Squares of differential operators for a quartic dispersion

(a) On the line, with p = −i d/dx, let H = p⁴ + (1/2)p² + (1/2)x⁴ + 2x². Enclose E₀, the infimum of ⟨H⟩.
(b) As in (a), with H = p⁴ + (1/2)p² + 3x⁴ + 2x².
(c) As in (a), with H = p⁴ + (1/2)p² + 4x⁴ + 2x².

Bounds are rounded outwards (lower ones down, upper ones up). Gaps and percentages come from the rounded numbers as printed.

(a) H is real, so take ψ real. Products are reduced by parts: ∫fψψ′ = −½∫f′ψ², ∫fψ′ψ″ = −½∫f′ψ′² and ∫fψψ″ = ∫(½f″ψ² − fψ′²).

The squares
  ‖ψ″ + (3/5)ψ‖² = ⟨p⁴ − (6/5)p² + 9/25⟩
  (1/2)‖x²ψ − (2/5)ψ‖² = ⟨(1/2)x⁴ − (2/5)x² + 2/25⟩
  (17/10)‖ψ′ + (20/17)xψ‖² = ⟨(17/10)p² + (40/17)x² − 2⟩
  (4/85)‖xψ‖² = ⟨(4/85)x²⟩
add up to ⟨H − 39/25⟩, so E₀ ≥ 39/25 = 1.56.

Mixing xψ′ into the squares does better:
  ‖ψ″ + (7/10)x²ψ + (7/6)xψ′ + (23/30)ψ‖² = ⟨p⁴ − (7/180)px²p − (27/10)p² + (49/100)x⁴ − (413/300)x² + 82/75⟩
  (1/100)‖x²ψ + (5/3)xψ′ − (1/3)ψ‖² = ⟨(1/36)px²p + (1/100)x⁴ − (17/300)x² + 1/150⟩
  (1/90)‖xψ′ + ψ‖² = ⟨(1/90)px²p⟩
  (16/5)‖ψ′ + (33/32)xψ‖² = ⟨(16/5)p² + (1089/320)x² − 33/10⟩
  (29/960)‖xψ‖² = ⟨(29/960)x²⟩
These add up to ⟨H − 11/5⟩, so E₀ ≥ 11/5 = 2.2.

The state e^(−x²/2) has ⟨p⁴⟩ = 3/4, ⟨p²⟩ = 1/2, ⟨x⁴⟩ = 3/4 and ⟨x²⟩ = 1/2, so E₀ ≤ 3/4 + 1/4 + 3/8 + 1 = 19/8 = 2.375.

The state (1 − x²/8)e^(−3x²/8) has ⟨p⁴⟩ = 2115/2624, ⟨p²⟩ = 175/328, ⟨x⁴⟩ = 236/369 and ⟨x²⟩ = 58/123, so E₀ ≤ 2115/2624 + 175/656 + 118/369 + 116/123 = 55159/23616 < 2.336.

So 2.200 ≤ E₀ ≤ 2.336, a gap of 5.9% of the height above the least value of H's Weyl symbol (2.31). Numerically (uncertified) E₀ ≈ 2.3106. On the same scale the lower bounds 1.560 and 2.200 miss it by 32% and 4.8%, and the upper bounds 2.375 and 2.336 by 2.8% and 1.1%.

(b) The squares
  ‖ψ″ + (2/3)ψ‖² = ⟨p⁴ − (4/3)p² + 4/9⟩
  3‖x²ψ − (1/3)ψ‖² = ⟨3x⁴ − 2x² + 1/3⟩
  (11/6)‖ψ′ + (16/11)xψ‖² = ⟨(11/6)p² + (128/33)x² − 8/3⟩
  (4/33)‖xψ‖² = ⟨(4/33)x²⟩
add up to ⟨H − 17/9⟩, so E₀ ≥ 17/9 > 1.888.

Mixing xψ′ into the squares does better:
  ‖ψ″ + (43/25)x²ψ + (46/25)xψ′ + ψ‖² = ⟨p⁴ − (34/625)px²p − (96/25)p² + (1849/625)x⁴ − (3784/625)x² + 13/5⟩
  (26/625)‖x²ψ + (11/13)xψ′ − (25/26)ψ‖² = ⟨(242/8125)px²p + (26/625)x⁴ − (116/625)x² + 47/650⟩
  (8/325)‖xψ′ + (11/8)ψ‖² = ⟨(8/325)px²p + 33/2600⟩
  (217/50)‖ψ′ + (298/217)xψ‖² = ⟨(217/50)p² + (44402/5425)x² − 149/25⟩
  (12/217)‖xψ‖² = ⟨(12/217)x²⟩
These add up to ⟨H − 131/40⟩, so E₀ ≥ 131/40 = 3.275.

The state e^(−3x²/4) has ⟨p⁴⟩ = 27/16, ⟨p²⟩ = 3/4, ⟨x⁴⟩ = 1/3 and ⟨x²⟩ = 1/3, so E₀ ≤ 27/16 + 3/8 + 1 + 2/3 = 179/48 < 3.730.

The state (1 + x²/2)e^(−x²) has ⟨p⁴⟩ = 105/83, ⟨p²⟩ = 55/83, ⟨x⁴⟩ = 537/1328 and ⟨x²⟩ = 127/332, so E₀ ≤ 105/83 + 55/166 + 1611/1328 + 127/166 = 4747/1328 < 3.575.

So 3.275 ≤ E₀ ≤ 3.575, a gap of 8.5% of the height above the least value of H's Weyl symbol (3.51). Numerically (uncertified) E₀ ≈ 3.5135. On the same scale the lower bounds 1.888 and 3.275 miss it by 46% and 6.8%, and the upper bounds 3.730 and 3.575 by 6.2% and 1.8%.

(c) The squares
  ‖ψ″ + ψ‖² = ⟨p⁴ − 2p² + 1⟩
  4‖x²ψ − (3/8)ψ‖² = ⟨4x⁴ − 3x² + 9/16⟩
  (5/2)‖ψ′ + (7/5)xψ‖² = ⟨(5/2)p² + (49/10)x² − 7/2⟩
  (1/10)‖xψ‖² = ⟨(1/10)x²⟩
add up to ⟨H − 31/16⟩, so E₀ ≥ 31/16 > 1.937.

Mixing xψ′ into the squares does better:
  ‖ψ″ + 2x²ψ + 2xψ′ + ψ‖² = ⟨p⁴ − 4p² + 4x⁴ − 8x² + 3⟩
  (9/2)‖ψ′ + (40/27)xψ‖² = ⟨(9/2)p² + (800/81)x² − 20/3⟩
  (10/81)‖xψ‖² = ⟨(10/81)x²⟩
These add up to ⟨H − 11/3⟩, so E₀ ≥ 11/3 > 3.666.

The state e^(−3x²/4) has ⟨p⁴⟩ = 27/16, ⟨p²⟩ = 3/4, ⟨x⁴⟩ = 1/3 and ⟨x²⟩ = 1/3, so E₀ ≤ 27/16 + 3/8 + 4/3 + 2/3 = 65/16 < 4.063.

The state (1 − x²/6)e^(−x²/2) has ⟨p⁴⟩ = 235/164, ⟨p²⟩ = 175/246, ⟨x⁴⟩ = 59/164 and ⟨x²⟩ = 29/82, so E₀ ≤ 235/164 + 175/492 + 59/41 + 29/41 = 484/123 < 3.935.

So 3.666 ≤ E₀ ≤ 3.935, a gap of 7.0% of the height above the least value of H's Weyl symbol (3.86). Numerically (uncertified) E₀ ≈ 3.8630. On the same scale the lower bounds 1.937 and 3.666 miss it by 50% and 5.1%, and the upper bounds 4.063 and 3.935 by 5.2% and 1.9%.